Testing a bound from the variance for a quadratic-plus-quartic potential in two dimensions

(a) A particle in two dimensions has H = −∇² + V with V = r⁴/2 − 2r² (ħ²/2m = 1). E₀ is its lowest energy with angular momentum ℓ = 1. Writing ψ = re^(iθ)f(r) makes f a radial function in 4 dimensions, with ∇²f = f″ + 3f′/r and weight r³. The state f = φ = e^(−r²/2) has mean energy η and variance σ². Let C = η − σ²/4, which is Temple's formula with the gap above φ in the harmonic problem whose lowest state is φ. Prove or refute the claim E₀ ≥ C.
(b) A particle in two dimensions has H = −∇² + V with V = r⁴ − 2r² (ħ²/2m = 1). The state f = φ = e^(−3r²/4) has mean energy η and variance σ². Let C = η − σ²/6, which is Temple's formula with the gap above φ in the harmonic problem whose lowest state is φ. The rest is as in (a).
(c) A particle in two dimensions has H = −∇² + V with V = 4r⁴ − 2r² (ħ²/2m = 1). The state f = φ = e^(−3r²/2) has mean energy η and variance σ². Let C = η − σ²/12, which is Temple's formula with the gap above φ in the harmonic problem whose lowest state is φ. The rest is as in (a).

Bounds are rounded outwards (lower ones down, upper ones up), and in the proof C is rounded towards E₀. Percentages come from the rounded numbers as printed.

(a) For f = φ = e^(−r²/2), (H − 4)f = (r⁴/2 − 3r²)φ. Averaging over the normalized φ², ⟨rⁿ⁺²⟩/⟨rⁿ⟩ = (n + 4)/2, so ⟨r²⟩ = 2, ⟨r⁴⟩ = 6, ⟨r⁶⟩ = 24 and ⟨r⁸⟩ = 120. Then
  (f, (H − 4)f) = ⟨r⁴/2 − 3r²⟩ = 3 − 6 = −3
  ‖(H − 4)f‖² = ⟨r⁸/4 − 3r⁶ + 9r⁴⟩ = 30 − 72 + 54 = 12
so η = 4 − 3 = 1 and σ² = 12 − 3² = 3. So C = 1 − 3/4 = 1/4 = 0.25. Temple's inequality would need a proof that the rest of the spectrum in this sector lies above 1 + 4 = 5.

For real W(r), integrating ‖f′ + Wf‖² by parts gives H = A†A + U, with A = d/dr + W and U = V + div W − W², where div W = W′ + 3W/r (it is enough to treat f that vanish near r = 0). As A†A ≥ 0, E₀ ≥ inf U, and a number lies under U if the difference can be written with no negative term. With W = br² + a/r, U = (1/2 − b²)r⁴ − 2r² + (5b − 2ab)r + (2a − a²)/r², and inf U is largest near a = 0.00223 and b = 0.534. For W = r²/2 + 1/(12r),
  div W = 5r/2 + 1/(6r²) and W² = r⁴/4 + r/12 + 1/(144r²)
  U = r⁴/4 − 2r² + 29r/12 + 23/(144r²)
  r²(U − 5/12) = r⁶/4 − 2r⁴ + 29r³/12 − 5r²/12 + 23/144 = r(r − 8/5)²[(12/845)(r − 169/60)² + r³/4 + 664r²/845] + (223/1500)(r − 1)² + 167r/18750 + 199/18000 ≥ 0
so E₀ ≥ 5/12 > 0.416. That exceeds C, so the claim is true here.

Upper bound. The mean energy of any trial state is at least E₀. The state f = e^(−ar²/2) has ⟨rⁿ⁺²⟩/⟨rⁿ⟩ = (n + 4)/(2a), and kinetic energy 2a. So ⟨H⟩ = 2a + 3/a² − 4/a, which has a minimum near a = 1.00, and a = 1 gives E₀ ≤ 2 + 3 − 4 = 1.

A more flexible state does better. Take f = (1 + r²)φ with φ = e^(−3r²/4), so that f′/φ = r/2 − 3r³/2. Averaging over the normalized φ², ⟨rⁿ⁺²⟩/⟨rⁿ⟩ = (n + 4)/3, so ⟨r²⟩ = 4/3, ⟨r⁴⟩ = 8/3, ⟨r⁶⟩ = 64/9 and ⟨r⁸⟩ = 640/27. Then
  norm = ⟨r⁴ + 2r² + 1⟩ = 8/3 + 8/3 + 1 = 19/3
  kinetic = ⟨9r⁶/4 − 3r⁴/2 + r²/4⟩ = 16 − 4 + 1/3 = 37/3
  potential = ⟨r⁸/2 − r⁶ − 7r⁴/2 − 2r²⟩ = 320/27 − 64/9 − 28/3 − 8/3 = −196/27
and E₀ ≤ (37/3 − 196/27)/(19/3) = 137/171 < 0.802.

So 0.416 ≤ E₀ ≤ 0.802, a gap of 14% of the height above the bottom of the well (2.77). Numerically (uncertified) E₀ ≈ 0.7748. On the same scale the lower bound misses it by 13%, and the upper bounds 1.000 and 0.802 by 8.1% and 0.98%. C = 0.25 lies below the numerical E₀ by 19% of that scale. The next level in this sector is near 6.19, against η ≈ 1.00.

(b) For f = φ = e^(−3r²/4), (H − 6)f = (r⁴ − 17r²/4)φ. Averaging over the normalized φ², ⟨rⁿ⁺²⟩/⟨rⁿ⟩ = (n + 4)/3, so ⟨r²⟩ = 4/3, ⟨r⁴⟩ = 8/3, ⟨r⁶⟩ = 64/9 and ⟨r⁸⟩ = 640/27. Then
  (f, (H − 6)f) = ⟨r⁴ − 17r²/4⟩ = 8/3 − 17/3 = −3
  ‖(H − 6)f‖² = ⟨r⁸ − 17r⁶/2 + 289r⁴/16⟩ = 640/27 − 544/9 + 289/6 = 617/54
so η = 6 − 3 = 3 and σ² = 617/54 − 3² = 131/54. So C = 3 − (131/54)/6 = 841/324 < 2.596. Temple's inequality would need a proof that the rest of the spectrum in this sector lies above 3 + 6 = 9.

With W = br² + a, U = (1 − b²)r⁴ − (2ab + 2)r² + 5br − a² + 3a/r, and inf U is largest near a = 0.204 and b = 0.880. For W = 13r²/15 + 13/60,
  div W = 13r/3 + 13/(20r) and W² = 169r⁴/225 + 169r²/450 + 169/3600
  U = 56r⁴/225 − 1069r²/450 + 13r/3 − 169/3600 + 13/(20r)
  r(U − 83/30) = 56r⁵/225 − 1069r³/450 + 13r²/3 − 10129r/3600 + 13/20 = (r − 4/3)²[(56/225)r(r − 1/2)² + (616/675)(r − 5/8)² + 41r/1350 + 91/48600] + 1567r/291600 + 2827/218700 ≥ 0
so E₀ ≥ 83/30 > 2.766. That exceeds C, so the claim is true here. From above, E₀ ≤ η.

So 2.766 ≤ E₀ ≤ 3.000, a gap of 6.1% of the height above the bottom of the well (3.84). Numerically (uncertified) E₀ ≈ 2.8431. On the same scale the lower bound misses it by 2.0%, and the upper by 4.1%. C ≈ 2.5957 lies below the numerical E₀ by 6.4% of that scale. The next level in this sector is near 10.2, against η ≈ 3.00.

(c) For f = φ = e^(−3r²/2), (H − 12)f = (4r⁴ − 11r²)φ. Averaging over the normalized φ², ⟨rⁿ⁺²⟩/⟨rⁿ⟩ = (n + 4)/6, so ⟨r²⟩ = 2/3, ⟨r⁴⟩ = 2/3, ⟨r⁶⟩ = 8/9 and ⟨r⁸⟩ = 40/27. Then
  (f, (H − 12)f) = ⟨4r⁴ − 11r²⟩ = 8/3 − 22/3 = −14/3
  ‖(H − 12)f‖² = ⟨16r⁸ − 88r⁶ + 121r⁴⟩ = 640/27 − 704/9 + 242/3 = 706/27
so η = 12 − 14/3 = 22/3 and σ² = 706/27 − (14/3)² = 118/27. So C = 22/3 − (118/27)/12 = 1129/162 < 6.970. Temple's inequality would need a proof that the rest of the spectrum in this sector lies above 22/3 + 12 = 58/3.

With W = kr² + br + a, U = (4 − k²)r⁴ − 2bkr³ − (2ak + b² + 2)r² + (5k − 2ab)r + 4b − a² + 3a/r, and inf U is largest near a = 0.321, b = 0.579 and k = 1.62. For W = 3r²/2 + 3r/4 + 1/4,
  div W = 15r/2 + 3 + 3/(4r) and W² = 9r⁴/4 + 9r³/4 + 21r²/16 + 3r/8 + 1/16
  U = 7r⁴/4 − 9r³/4 − 53r²/16 + 57r/8 + 47/16 + 3/(4r)
  r(U − 7) = 7r⁵/4 − 9r⁴/4 − 53r³/16 + 57r²/8 − 65r/16 + 3/4 = (r − 1/2)²(r − 1)²(7r/4 + 3) ≥ 0
so E₀ ≥ 7. That exceeds C, so the claim is true here. From above, E₀ ≤ η.

So 7.000 ≤ E₀ ≤ 7.334, a gap of 4.6% of the height above the bottom of the well (7.33). Numerically (uncertified) E₀ ≈ 7.0767. On the same scale the lower bound misses it by 1.0%, and the upper by 3.5%. C ≈ 6.9691 lies below the numerical E₀ by 1.5% of that scale. The next level in this sector is near 19.7, against η ≈ 7.33.